A trapped atom with Weyl spin–orbit coupling

A spin-½ particle in three continuum dimensions has H = ½p² + ½r² + 2σ·p − 0.2σ·L, with Pauli matrices σ and ħ = m = 1. Enclose E, the lowest level of total angular momentum J = 1/2.

Bounds, including intermediate ones, are rounded outwards (lower ones down, upper ones up). Relative gaps and percentages come from the printed numbers.

The oscillator states (n, ℓ) in this sector have ℓ = 0 or 1, and energy 2n + ℓ + 3/2. On them σ·L = 0 and −2. The term in σ·p joins (n, 0) to (n, 1), with the squared element 4(n + 3/2), and (n, 1) to (n + 1, 0), with 4(n + 1). The sector is a chain with energies aᵢ and bonds bᵢ from i to i + 1:
i | n, ℓ | aᵢ | bᵢ²
0 | 0, 0 | 1.5 | 6
1 | 0, 1 | 2.9 | 4
2 | 1, 0 | 3.5 | 10
3 | 1, 1 | 4.9 | 8
4 | 2, 0 | 5.5 | 14
5 | 2, 1 | 6.9 | 12
6 | 3, 0 | 7.5 | 18
7 | 3, 1 | 8.9 | 16
8 | 4, 0 | 9.5 | 22
9 | 4, 1 | 10.9 | 20
10 | 5, 0 | 11.5 | 26
11 | 5, 1 | 12.9 | 24
12 | 6, 0 | 13.5 | 30
13 | 6, 1 | 14.9 | 28

Cutting the chain gives upper bounds. For lower bounds, Cauchy–Schwarz trades each bond b of the tail for shifts −w and −b²/w of its two sites. If the tail then stays above ε, there are at most as many levels below ε as negative pivots dᵢ = aᵢ − ε − bᵢ²/dᵢ₊₁.

Keep 6 sites, with w alternating between 2 and 2.3 from b₅ on. Site 6 becomes 7.5 − 2.3 − 12/2 ≥ −0.800, and site 7 becomes 8.9 − 2 − 18/2.3 ≥ −0.927. Every two sites these rise by 0 and 0.26. At ε = −1.143:
  d₅ = 8.043 − 2 ≈ 6.043
  d₄ = 6.643 − 14/6.043 ≈ 4.32627
  d₃ = 6.043 − 8/4.32627 ≈ 4.193832
  d₂ = 4.643 − 10/4.193832 ≈ 2.25855
  d₁ = 4.043 − 4/2.25855 ≈ 2.27195
  d₀ = 2.643 − 6/2.27195 ≈ 0.0021
With no negative pivots, E ≥ −1.143. The plain cut at ε = −1.114 has
  d₅ = 8.014
  d₄ = 6.614 − 14/8.014 ≈ 4.867
  d₃ = 6.014 − 8/4.867 ≈ 4.3703
  d₂ = 4.614 − 10/4.3703 ≈ 2.3258
  d₁ = 4.014 − 4/2.3258 ≈ 2.2942
  d₀ = 2.614 − 6/2.2942 ≈ −0.0013
With one negative pivot, E ≤ −1.114.

Keep 12 sites, with w alternating between 2 and 2.2 from b₁₁ on. Site 12 becomes 13.5 − 2.2 − 24/2 ≥ −0.7000000, and site 13 becomes 14.9 − 2 − 30/2.2 ≥ −0.7363637. Every two sites these rise by 0 and 0.18. At ε = −1.1396411:
  d₁₁ = 14.0396411 − 2 ≈ 12.0396411
  d₁₀ = 12.6396411 − 26/12.0396411 ≈ 10.480108288
  d₉ = 12.0396411 − 20/10.480108288 ≈ 10.1312638724
  d₈ = 10.6396411 − 22/10.1312638724 ≈ 8.4681449987
  d₇ = 10.0396411 − 16/8.4681449987 ≈ 8.1502072272
  d₆ = 8.6396411 − 18/8.1502072272 ≈ 6.4311082985
  d₅ = 8.0396411 − 12/6.4311082985 ≈ 6.1737107746
  d₄ = 6.6396411 − 14/6.1737107746 ≈ 4.3719611728
  d₃ = 6.0396411 − 8/4.3719611728 ≈ 4.2097986829
  d₂ = 4.6396411 − 10/4.2097986829 ≈ 2.2642305986
  d₁ = 4.0396411 − 4/2.2642305986 ≈ 2.273036584
  d₀ = 2.6396411 − 6/2.273036584 ≈ 0.00000035
With no negative pivots, E ≥ −1.1396411. The plain cut at ε = −1.1396369 has
  d₁₁ = 14.0396369
  d₁₀ = 12.6396369 − 26/14.03964 ≈ 10.78774
  d₉ = 12.0396369 − 20/10.78774 ≈ 10.18568
  d₈ = 10.6396369 − 22/10.18568 ≈ 8.479742
  d₇ = 10.0396369 − 16/8.479742 ≈ 8.152787
  d₆ = 8.6396369 − 18/8.152787 ≈ 6.431803
  d₅ = 8.0396369 − 12/6.431803 ≈ 6.1739081
  d₄ = 6.6396369 − 14/6.1739081 ≈ 4.37202945
  d₃ = 6.0396369 − 8/4.37202945 ≈ 4.209823059
  d₂ = 4.6396369 − 10/4.209823059 ≈ 2.264240153
  d₁ = 4.0396369 − 4/2.264240153 ≈ 2.273039839
  d₀ = 2.6396369 − 6/2.273039839 ≈ −0.000000073
With one negative pivot, E ≤ −1.1396369.

In exact arithmetic, with gaps relative to the oscillator energy 1:
sites | first w | lower | upper | relative gap | seconds
1 | 2.8 | −1.4 | 1.6 | 3.0 | 0.03
2 | 2 | −1.27 | −0.34 | 0.93 | 0.05
3 | 2.5 | −1.18 | −0.73 | 0.45 | 0.04
4 | 2 | −1.17 | −0.97 | 0.20 | 0.04
5 | 2.4 | −1.148 | −1.065 | 0.083 | 0.04
6 | 2 | −1.143 | −1.114 | 0.029 | 0.04
8 | 2 | −1.1399 | −1.1374 | 0.0025 | 0.04
10 | 2 | −1.13965 | −1.13952 | 1.3e-4 | 0.05
12 | 2 | −1.1396411 | −1.1396369 | 4.2e-6 | 0.04
15 | 2.2 | −1.139640811 | −1.139640796 | 1.5e-8 | 0.04

The eigenstate's weights on sites 0 to 11 are about 0.25629, 0.29762, 0.23221, 0.13103, 0.05484, 0.02014, 0.00584, 0.00158, 3.5e-4, 7.6e-5, 1.4e-5 and 2.4e-6 (uncertified). Second-order perturbation theory from site 0 gives 1.5 − 6/1.4 ≈ −2.786, which is below the best lower bound by 165% of 1.

The lowest level at four values of J:
J | without σ·p | lower | upper
1/2 | 1.5 | −1.13965 | −1.13964
3/2 | 2.3 | −0.80187 | −0.80186
5/2 | 3.1 | −0.36876 | −0.36875
7/2 | 3.9 | 0.12512 | 0.12513
Of these, J = 1/2 is the lowest.